Bottom of the lowest band, from local energies, in a hexagonal lattice with plane group p6

A particle in the infinite continuum has H = −∇² + V, where

V = −2.5 C₁ − 2 C₂
C₁ = cos 2x + cos 2y + cos(2x − 2y)
C₂ = cos(3x − 2y) + cos(2x + y) + cos(x − 3y)

The coordinates are the phases bᵢ·r of the cell's reciprocal basis, so ∇² = ∂x² + ∂x∂y + ∂y², with energies in units of ħ²b₁²/2m. Reciprocal vectors G = (h, j) have integer entries, and |G|² = h² + hj + j². Bound the least energy E₀, which is measured from V's mean.

Bounds are rounded outwards (lower ones down, upper ones up). Percentages come from the printed numbers.

Term by term, V ≥ v = −(2.5×3 + 2×3) = −13.5. To improve on E₀ ≥ −13.5, write H = (∇ + ∇S)†·(∇ + ∇S) + ε, with S real and periodic. Here ε = V + ∇²S − |∇S|² is the local energy of exp(−S). The first term is nonnegative and annihilates exp(−S), so min ε ≤ E₀ ≤ max ε (Barta).

Build S from C₁ and C₂. Each symmetrized wave C below has −∇²C = tC, so its coefficient in ∇Cᵢ·∇Cⱼ is that in CᵢCⱼ times (tᵢ + tⱼ − t)/2.

wave | t | size at most
C₁ | 4 | 3
C₂ | 7 | 3
C₃ = cos x + cos y + cos(x − y) | 1 | 3
C₄ = cos(2x − y) + cos(x − 2y) + cos(x + y) | 3 | 3
C₅ = cos 3x + cos 3y + cos(3x − 3y) | 9 | 3
C₆ = cos(4x − 2y) + cos(2x − 4y) + cos(2x + 2y) | 12 | 3
C₇ = cos(4x − y) + cos(3x − 4y) + cos(x + 3y) | 13 | 3
C₈ = cos 4x + cos 4y + cos(4x − 4y) | 16 | 3
C₉ = cos(5x − 2y) + cos(3x − 5y) + cos(2x + 3y) | 19 | 3
C₁₀ = cos(5x − y) + cos(4x − 5y) + cos(x + 4y) | 21 | 3
C₁₁ = cos(5x − 4y) + cos(4x + y) + cos(x − 5y) | 21 | 3
C₁₂ = cos(6x − 4y) + cos(4x + 2y) + cos(2x − 6y) | 28 | 3

C₁² = 3/2 + C₁ + C₆ + (1/2) C₈, so |∇C₁|² = 6 + 2 C₁ − 2 C₆ − 2 C₈
C₁C₂ = (1/2) C₃ + (1/2) C₄ + (1/2) C₅ + (1/2) C₇ + (1/2) C₉ + (1/2) C₁₁, so ∇C₁·∇C₂ = (5/2) C₃ + 2 C₄ + (1/2) C₅ − (1/2) C₇ − 2 C₉ − (5/2) C₁₁
C₂² = 3/2 + C₂ + C₁₀ + (1/2) C₁₂, so |∇C₂|² = 21/2 + (7/2) C₂ − (7/2) C₁₀ − (7/2) C₁₂

For S = s₁C₁ + s₂C₂, ε has mean −6 s₁² − 10.5 s₂², and its terms include C₁ times −2.5 − 4 s₁ − 2 s₁² and C₂ times −2 − 7 s₂ − 3.5 s₂².

The coefficients −0.625 and −2/7 would make ∇²S cancel V. Tuned for a term-by-term estimate, S = −0.25 C₂ gives
ε = −0.65625 − 2.5 C₁ − 0.46875 C₂ + 0.21875 C₁₀ + 0.21875 C₁₂.
The waves add up to at most 10.219 in size, so E₀ ≥ −10.88.

Tuned for the true minimum, S = −0.51 C₁ − 0.072 C₂ gives
ε = −1.615032 − 0.9802 C₁ − 1.514144 C₂ − 0.1836 C₃ − 0.14688 C₄ − 0.03672 C₅ + 0.5202 C₆ + 0.03672 C₇ + 0.5202 C₈ + 0.14688 C₉ + 0.018144 C₁₀ + 0.1836 C₁₁ + 0.018144 C₁₂.
Subdivision proves −6.51 ≤ ε ≤ 3.0 everywhere.

Since min ε is concave in S, it can be maximized numerically, and then proved by subdivision. The listed waves join S in order of their terms' sizes in the last ε above. The shortfall is measured from the upper end of −5.79982 ≤ E₀ ≤ −5.79981, which Ritz's method and a Schur complement give in 453 fully symmetric functions (the ground state is positive, so it has that symmetry).

waves in S | rounded coefficients of C₁, C₂ | E₀ ≥ | relative shortfall | time
C₁ and C₂ | −0.51, −0.072 | −6.503 | 12% | 22 ms
+ C₆, C₈ | −0.60, −0.15 | −6.009 | 3.6% | 80 ms
+ C₃, C₄, C₁₁ | −0.26, −0.031 | −5.860 | 1.0% | 0.2 s
+ C₅, C₇, C₉, C₁₀, C₁₂ | −0.23, −0.11 | −5.8012 | 0.024% | 1.3 s

Add one wave to C₁ and C₂ and optimize again, for six of the ten others. C₃ with a rounded coefficient of −1.0 gives E₀ ≥ −6.221 (removing 40% of the shortfall), C₄ with −0.35 gives −6.389 (16%), C₆ with 0.093 gives −6.130 (53%), C₈ with 0.043 gives −6.082 (60%), C₉ with 0.027 gives −6.129 (53%) and C₁₁ with 0.022 gives −6.134 (52%).

Second-order perturbation theory gives −2.5²×(3/2)/4 − 2²×(3/2)/7 ≈ −3.201, which is provably too high, by about 45% of |E₀|.